Onsager's bound for 74 ions in an anisotropic harmonic trap

74 classical point ions move in three dimensions: 50 of kind A (charge q = 1), 20 of kind B (charge q = 6) and 4 of kind C (charge q = 13). A pair at distance r has the energy qq′/r, and the trap gives each particle q(x² + 2y² + 4z²)/2. Enclose the lowest energy E₀.

Bounds are rounded outwards (lower ones down, upper ones up), and the balanced spring constants down. Gaps come from the printed bounds.

Onsager's idea is to smear each charge over a ball of radius a. By Newton's theorem that can only lower the repulsions, and it adds the self-energy 3q²/(5a). The result is a charged fluid, whose energy is convex in its density, so it can't lie below the fluid's equilibrium.

The fluid. A uniform ellipsoid with charge Q = 222 cancels the trap if its semi-axes have the product 3Q/7 = 666/7 and its depolarizing factors are 1/7, 2/7 and 4/7. The semi-axes X, Y, Z = 7.98739, 4.72903, 2.51884 balance spring constants of 0.99999, 1.99999, 3.99998, just below the true ones, which keeps the bound valid. Its energy is 0.9Q² R_F(X², Y², Z²) = 44355.6 × 0.2010567 ≈ 8917.99, with Carlson's elliptic integral.

Smearing also raises a particle's trap energy by (7/10)qa². The two costs are least at a³ = (3/7)q, when the ball has the fluid's density, and then total 0.9q²/a. The table uses the unrounded a.
kind | a | cost each | cost in all
A | 0.7539 | 1.19372 | 59.69
B | 1.37 | 23.6494 | 472.99
C | 1.7728 | 85.79731 | 343.19
Subtracting 875.87 gives E₀ ≥ 8042.12.

The best of 300 numerical descents gives 8042.12 ≤ E₀ ≤ 8050.42. Smearing adds 83.42 to each of its second moments Σqx², which the table compares with the fluid's.
axis | fluid's edge | farthest particle | fluid's moment | crystal's | smeared crystal's
x | 7.99 | 6.81 | 2833 | 2749 | 2832
y | 4.73 | 4.15 | 992.9 | 910.5 | 993.9
z | 2.52 | 2.07 | 281.7 | 199.2 | 282.6

Overlapping balls account for 12.9% of the gap (uncertified, from unrounded values): 42 AA pairs within 1.51, the closest at 1.09 (0.9%); 111 AB pairs within 2.12, the closest at 1.75 (3.4%); 36 AC pairs within 2.53, the closest at 2.13 (1.3%); 26 BB pairs within 2.74, the closest at 2.22 (3.6%); 23 BC pairs within 3.14, the closest at 2.60 (3.6%) and 1 CC pair within 3.55, the closest at 3.23 (0.1%). The rest is the smeared crystal's energy above the fluid's. Relative to the correlation energy, 867.6, by which the crystal undercuts the 8917.99 of the fluid, the gap is 0.96%. Other shapes, each at its best size, do no better:
smearing | lower bound | gap
hollow spheres | 7998.3 | 6.0%
Gaussian clouds | 8012.4 | 4.4%
balls of one radius, 1.408 | 7993.7 | 6.5%

By the virial theorem the trap holds a third of E₀, so in any ground state its energy is between 2680.70 and 2683.48.